The mean radius and mean inverse radius of a valence electron in Hellmann's pseudopotential, for l = 0

One particle moves in the 3D continuum with H = −½∇² + V, where V = −1/r + exp(−2r)/r. Its lowest state with angular momentum l = 0 is ψ, with energy E₀. Enclose the mean radius ⟨r⟩ and the mean inverse radius ⟨1/r⟩, using trial functions that are exp(−κr) times a polynomial of n terms. Bounds are rounded outwards. Widths are taken from the printed bounds; other table entries, intermediate steps and diagnostics use unrounded values.

The bound τ is rounded up, except where it multiplies another number. The table's energies E are rounded up too.

The core term is positive, so V ≥ −1/r, and the second l = 0 level is at least that Coulomb problem's, β = −1/8.

Take the radial trial function φ = g = exp(−r/2). Averages over the density g²r² are [rᵏ exp(−μr)] = (1/2)(k + 2)!/(1 + μ)^(k + 3). Hφ = hg, with h = −1/(2r) − 1/8 + exp(−2r)/r. So E = [h] = −1/4 − 1/8 + 1/18 = −23/72 ≈ −0.31944, and [h²] = 1/8 + 1/16 + 1/64 − 1/6 − 1/72 + 1/10 = 353/2880 ≈ 0.122569, which before rounding leaves the variance σ² ≈ 0.020525. By Temple and Eckart, φ's angle to ψ has tan θ ≤ τ = σ/(β − E) = 0.14326/0.19444 ≈ 0.7368.

A small angle alone does not bound an unbounded A. But expanding ⟨ψ|A|φ⟩ about either state shows that their means differ by at most τ(Δ + Δ_ψ), where Δ and Δ_ψ are the standard deviations of A in φ and ψ. For A = r, φ has ⟨A⟩ = 3 and ⟨A²⟩ = 12, so Δ = 1.732. The gap limits ψ's spread: Aψ's excited part has the energy ½⟨A′²⟩, so Δ_ψ² ≤ ⟨A′²⟩/(2(β − E)) ≤ 1.604². So ⟨A⟩ ≤ 3.000 + 0.7368×(1.732 + 1.604) ≈ 5.458. From below, A ≥ 0 is enough (Weinhold): ⟨A⟩ ≥ ⟨ψ|A|φ⟩²/3.000 ≥ (3.000 − 0.7368×1.732)²/(3.000(1 + τ²)) ≈ 0.6420.

For A = 1/r, φ has ⟨A⟩ = 1/2 = 0.5 and ⟨A²⟩ = 1/2, so Δ = 0.5000. For l = 0, the kinetic energy T obeys T/2 − 1/r ≥ −1, so T ≤ 2(H + 1), and Hardy's 1/r² ≤ 8T gives Δ_ψ² ≤ 10.89 − ⟨A⟩² ≤ 3.300², with the lower bound found next. So ⟨A⟩ ≤ 0.5000 + 0.7368×(0.5000 + 3.300) ≈ 3.300. From below, A ≥ 0 is enough (Weinhold): ⟨A⟩ ≥ ⟨ψ|A|φ⟩²/0.5000 ≥ (0.5000 − 0.7368×0.5000)²/(0.5000(1 + τ²)) ≈ 0.02245.

Each row takes the round κ with the least τ, in a range set by a numerical estimate of ⟨r⟩, with round coefficients up to n = 2 and Ritz vectors beyond, all evaluated in exact rationals. The times leave out the search:
n | κ | ms | E | σ | τ | ⟨r⟩ in φ | in ψ | ⟨1/r⟩ in φ | in ψ
1 | 1/2 | 0.3 | −0.319444 | 0.143 | 0.737 | 3.000 | [0.64, 5.46] | 0.5000 | [0.02, 3.30]
2 | 1 | 0.6 | −0.343750 | 0.0268 | 0.123 | 2.143 | [1.85, 2.47] | 0.6429 | [0.50, 1.11]
3 | no smaller τ found | – | – | – | – | – | – | – | –
4 | 1 | 3 | −0.344273 | 0.00704 | 0.0321 | 2.131 | [2.05, 2.22] | 0.6576 | [0.620, 0.779]
6 | 4/5 | 6 | −0.344277 | 0.00409 | 0.0187 | 2.130 | [2.087, 2.180] | 0.6577 | [0.636, 0.728]
8 | 4/3 | 7 | −0.344280 | 0.00122 | 0.00556 | 2.130 | [2.117, 2.146] | 0.6577 | [0.651, 0.679]
12 | 7/5 | 17 | −0.344280 | 5.78×10⁻⁶ | 2.64×10⁻⁵ | 2.13042 | [2.13036, 2.13050] | 0.65772 | [0.65768, 0.65782]

The last intervals are 0.0066% and 0.021% of their middles wide. Finite differences (uncertified) give ⟨r⟩ = 2.130 and ⟨1/r⟩ = 0.6577, and the rest of the spectrum from −0.104, so β keeps 91% of the gap. The worked φ's true tan θ is 0.32, against 0.74. For ⟨r⟩, the true Δ_ψ is 1.13, against the last row's bound of 1.52.